Ground-state phase diagram of the 4-state Potts model on the zincblende lattice

The infinite zincblende lattice has sites (0,0,0) of type A and (1,1,1) of type B, repeated with periods (2,2,0), (2,0,2) and (0,2,2), with metric R² = x² + y² + z². Each site has one of 4 colours s, and H = Σ J δ(sᵢ, sⱼ), counting each pair once, with couplings labelled by symmetry class.

class | R² | example | pairs per site
1 | 3 | (0,0,0) to (1,1,1), A–B | 2
2 | 8 | (0,0,0) to (2,2,0), A–A | 3
2′ | 8 | (−1,−1,1) to (1,1,1), B–B | 3

Bound the ground-state energy per site, E₀, for all real J₁, J₂ and J₂′.

With spatial averages P = ⟨δ(sᵢ, sⱼ)⟩, the energy per site is E = 2J₁P₁ + 3J₂P₂ + 3J₂′P₂′. An inequality that holds in every state of a small cluster can be averaged over all the cluster's symmetry images. That makes it a linear constraint on these moments in any configuration, periodic or not. Below, a, b, c, … are the values on a cluster's sites, in order, and brackets give the classes of their pairs.

On the triangle a (0,0,0), b (−1,−1,1), c (1,1,1) [ab, ac in class 1; bc in 2′], weights −1, 1, 1 give ⟨Σ N²⟩ = 3 − 4P₁ + 2P₂′ ≥ 1, or L₁ = 1 − 2P₁ + P₂′ ≥ 0. Here N is the total weight of the sites of one colour, and 4 integers with a given sum have the least Σ N² when as equal as possible.
On the triangle a (0,0,0), b (2,2,0), c (1,1,1) [ac, bc in 1; ab in 2], weights 1, 1, −1 give ⟨Σ N²⟩ = 3 − 4P₁ + 2P₂ ≥ 1, or L₂ = 1 − 2P₁ + P₂ ≥ 0.
On the centred tetrahedron a (1,−1,−1), b (−1,1,−1), c (0,0,0), d (−1,−1,1), e (1,1,1) [ac, bc, cd, ce in 1; ab, ad, ae, bd, be, de in 2′], unit weights give ⟨Σ N²⟩ = 5 + 8P₁ + 12P₂′ ≥ 4+1+1+1, or L₃ = −1 + 4P₁ + 6P₂′ ≥ 0.
On the centred tetrahedron a (0,0,0), b (2,2,0), c (1,1,1), d (2,0,2), e (0,2,2) [ac, bc, cd, ce in 1; ab, ad, ae, bd, be, de in 2], unit weights give ⟨Σ N²⟩ = 5 + 8P₁ + 12P₂ ≥ 4+1+1+1, or L₄ = −1 + 4P₁ + 6P₂ ≥ 0.
On the sites of L₃, weights 1, 1, −1, 1, 1 give ⟨Σ N²⟩ = 5 − 8P₁ + 12P₂′ ≥ 1+1+1, or L₅ = 1 − 4P₁ + 6P₂′ ≥ 0.
On the sites of L₄, weights 1, 1, −1, 1, 1 give ⟨Σ N²⟩ = 5 − 8P₁ + 12P₂ ≥ 1+1+1, or L₆ = 1 − 4P₁ + 6P₂ ≥ 0.
On the sites of L₃, weights 1, 1, −2, 1, 1 give ⟨Σ N²⟩ = 8 − 16P₁ + 12P₂′ ≥ 1+1, or L₇ = 3 − 8P₁ + 6P₂′ ≥ 0.
On the sites of L₄, weights 1, 1, −2, 1, 1 give ⟨Σ N²⟩ = 8 − 16P₁ + 12P₂ ≥ 1+1, or L₈ = 3 − 8P₁ + 6P₂ ≥ 0.

These, with the obvious P₁ ≥ 0, 1 − P₂ ≥ 0 and 1 − P₂′ ≥ 0, enclose a polytope with 14 vertices. As E is linear, its least value at a vertex bounds E₀ from below.

vertex | k with Lₖ = 0 | P₁ | P₂ | P₂′ | E
I | 1, 2 | 1 | 1 | 1 | 2J₁ + 3J₂ + 3J₂′
II | – | 0 | 1 | 1 | 3J₂ + 3J₂′
III | 1, 2, 7, 8 | 3/4 | 1/2 | 1/2 | (3J₁ + 3J₂ + 3J₂′)/2
IV | 5, 6, 7, 8 | 1/2 | 1/6 | 1/6 | (2J₁ + J₂ + J₂′)/2
V | 3 | 0 | 1 | 1/6 | (6J₂ + J₂′)/2
VI | 4 | 0 | 1/6 | 1 | (J₂ + 6J₂′)/2
VII | 1, 7 | 3/4 | 1 | 1/2 | (3J₁ + 6J₂ + 3J₂′)/2
VIII | 2, 8 | 3/4 | 1/2 | 1 | (3J₁ + 3J₂ + 6J₂′)/2
IX | 5, 7 | 1/2 | 1 | 1/6 | (2J₁ + 6J₂ + J₂′)/2
X | 6, 8 | 1/2 | 1/6 | 1 | (2J₁ + J₂ + 6J₂′)/2
XI | 3, 5 | 1/4 | 1 | 0 | (J₁ + 6J₂)/2
XII | 4, 6 | 1/4 | 0 | 1 | (J₁ + 6J₂′)/2
XIII | 3, 4, 5, 6 | 1/4 | 0 | 0 | J₁/2
XIV | 3, 4 | 0 | 1/6 | 1/6 | (J₂ + J₂′)/2

Periodic structures realize these:
I: colour 1 everywhere.
II: colour 2 on type A and colour 1 on type B.
III: colour 1 where x + y − z ≡ 0, 1 mod 8; otherwise colour 2 (4-site cell).
IV: colour 1 where x − z ≡ 0 mod 3; colour 2 for 2; otherwise colour 3 (6-site cell).
V: colour 1 where 2x + z ≡ 1 mod 6; colour 2 for 5; colour 3 for 3; otherwise colour 4 (6-site cell).
VI: colour 1 where 2x + z ≡ 0 mod 6; colour 2 for 2; colour 3 for 4; otherwise colour 4 (6-site cell).
VII: colour 1 at (1,1,1); otherwise colour 2, with periods (4,0,0), (0,4,0), (0,0,4) (8-site cell).
VIII: colour 1 at (0,0,0); otherwise colour 2, with periods (4,0,0), (0,4,0), (0,0,4) (8-site cell).
IX: colour 1 at (1,1,1); colour 2 at (1,3,3); otherwise colour 3, with periods (4,0,0), (0,4,0), (0,0,4) (8-site cell).
X: colour 1 at (0,0,0); colour 2 at (2,2,0); otherwise colour 3, with periods (4,0,0), (0,4,0), (0,0,4) (8-site cell).
XI: colour 1 at (1,1,1); colour 2 at (3,3,1); colour 3 at (1,3,3); otherwise colour 4, with periods (4,0,0), (0,4,0), (0,0,4) (8-site cell).
XII: colour 1 at (0,0,0); colour 2 at (2,0,2); colour 3 at (0,2,2); otherwise colour 4, with periods (4,0,0), (0,4,0), (0,0,4) (8-site cell).
XIII: colour 1 at (0,0,0), (1,3,3); colour 2 at (2,2,0), (1,1,1); colour 3 at (0,2,2), (3,1,3); otherwise colour 4, with periods (4,0,0), (0,4,0), (0,0,4) (8-site cell).
XIV: colour 1 at (0,0,0), (1,5,1); colour 2 at (3,3,1), (0,2,2); colour 3 at (0,4,0), (1,1,1); otherwise colour 4, with periods (2,0,2), (2,4,−2), (−2,4,2) (8-site cell).

As all 14 are realized, the bound is always exact. A realized vertex is a ground state wherever no adjacent vertex (in brackets) is lower, for example:
VIII: J₁ + 3J₂ ≥ 0 (I), J₂′ ≤ 0 (III), J₁ + 2J₂ ≤ 0 (X).
IX: J₂ ≤ 0 (IV), J₁ + 2J₂′ ≥ 0 (VII), J₁ + J₂′ ≤ 0 (XI).
X: J₂′ ≤ 0 (IV), J₁ + 2J₂ ≥ 0 (VIII), J₁ + J₂ ≤ 0 (XII).
XI: J₂′ ≥ J₁ (V), J₁ + J₂′ ≥ 0 (IX), J₂ ≤ 0 (XIII).
XII: J₂ ≥ J₁ (VI), J₁ + J₂ ≥ 0 (X), J₂′ ≤ 0 (XIII).
XIII: J₁ + J₂ + J₂′ ≥ 0 (IV), J₂ ≥ 0 (XI), J₂′ ≥ 0 (XII), J₂ + J₂′ ≥ J₁ (XIV).
XIV: J₂ ≥ 0 (V), J₂′ ≥ 0 (VI), J₁ ≥ J₂ + J₂′ (XIII).

The last table starts from the box in which each moment has its own range, and admits the Lₖ by cluster size. It counts the region's vertices and those that a structure realizes. The searches whose results were kept took 0.4 s.

inequalities | vertices | realized | relative volume
none | 8 | 2 | 1.80
up to 3 sites | 8 | 2 | 1.20
up to 5 sites | 14 | 14 | 1.00